Building a superpotential for a double Gaussian well, one function at a time

In the continuum in three dimensions, H = −∇² + V(r) (ħ = 1, mass ½), with V(r) = −15e^(−r²) + 100e^(−4r²). Bound the lowest level E with ℓ = 0 by factorizing H. Errors are relative to the binding energy.

Bounds are rounded outwards (lower ones down, upper ones up). Errors come from the printed numbers, unless stated otherwise.

For ℓ = 0 and any φ(r), let A = d/dr − 1/r + φ. On reduced radial functions H = A†A + L, where L = V + φ′ + 2φ/r − φ², so E ≥ inf L (Barta), as A†A ≥ 0. If the solution of Au = 0 has a finite norm and energy, it gives the upper bound ⟨L⟩. Maximizing inf L is a convex problem. Of 27 candidate terms, each step adds the one that does best and can be rounded and proved in interval arithmetic, with near ties going to the shorter formula. A few of the others, picked by rank, are compared with it, using unrounded and uncertified optima. The tables give each step's bounds, L at a few radii, and the time to round and prove the lower bound. Errors are measured from the middle of the node count's interval.

1. Alone, r e^(−0.04r²) leaves an error of 978%. With φ = 0.8r e^(−0.04r²), L = 2.4e^(−0.04r²) − 0.064r²e^(−0.04r²) − 0.64r²e^(−0.08r²) − 15e^(−r²) + 100e^(−4r²) ≥ −2.2, tightest at r ≈ 1.1 and 4.1.
2. Adding r e^(−4r²) removes 45% of the error. That gain would be 14% as large with r e^(−2r), under 1% with 1/√r and under 1% with a constant. With φ = 0.64r e^(−0.04r²) − 23r e^(−4r²), L = 1.92e^(−0.04r²) − 0.0512r²e^(−0.04r²) − 0.4096r²e^(−0.08r²) − 15e^(−r²) + 31e^(−4r²) + 184r²e^(−4r²) + 29.44r²e^(−4.04r²) − 529r²e^(−8r²) ≥ −1.3, tightest at r ≈ 1.2 and 4.3.
3. Adding r e^(−r²) removes 12% of the error. That gain would be 45% as large with r e^(−2r), under 1% with 1/√r and under 1% with a constant. With φ = 0.61r e^(−0.04r²) − 21r e^(−4r²) − r e^(−r²), L = 1.83e^(−0.04r²) − 0.0488r²e^(−0.04r²) − 0.3721r²e^(−0.08r²) − 18e^(−r²) + 2r²e^(−r²) + 1.22r²e^(−1.04r²) − r²e^(−2r²) + 37e^(−4r²) + 168r²e^(−4r²) + 25.62r²e^(−4.04r²) − 42r²e^(−5r²) − 441r²e^(−8r²) ≥ −1.172, tightest at r ≈ 1.2 and 4.3.
4. Adding r/(4 + r²) removes 62% of the error. That gain would be 99% as large with r e^(−r). With φ = −0.7r e^(−0.04r²) − 19r e^(−4r²) − 3r e^(−r²) + 9.5r/(4 + r²), φ′ = (0.056r² − 0.7)e^(−0.04r²) + 19(8r² − 1)e^(−4r²) + (6r² − 3)e^(−r²) − 9.5(2 + r)(r − 2)/(4 + r²)² and L ≥ −0.573, tightest at r ≈ 1.2 and 2.5.

A validated node count gives −0.2042 < E < −0.2041.
step | lower | error | upper | error | L(0.7) | L(1.2) | L(1.9) | L(3.2) | L(7) | time
1 | −2.2 | 978% | u ∉ L² | – | 6.92 | −1.88 | −0.26 | −1.73 | −0.73 | 20 ms
2 | −1.3 | 537% | u ∉ L² | – | 6.39 | −1.29 | −0.01 | −0.92 | −0.48 | 40 ms
3 | −1.172 | 474% | u ∉ L² | – | 3.822 | −1.149 | 0.234 | −0.796 | −0.441 | 60 ms
4 | −0.573 | 181% | −0.169 | 17% | 2.837 | −0.549 | −0.282 | −0.389 | −0.022 | 0.1 s

Refitting without one term multiplies the final unrounded error by 1.4 (r e^(−0.04r²)), 2.6 (r e^(−4r²)), 3.0 (r e^(−r²)) and 2.7 (r/(4 + r²)). At step 3 the dual optimum (uncertified), the lowest-energy distribution that these terms can't rule out, puts probabilities 0.0084, 0.6550 and 0.3366 at r ≈ 0.384, 1.16 and 4.32. Its ⟨r⟩ ≈ 2.22 and ⟨V⟩ ≈ −1.90 compare with the true 2.20 and −0.885.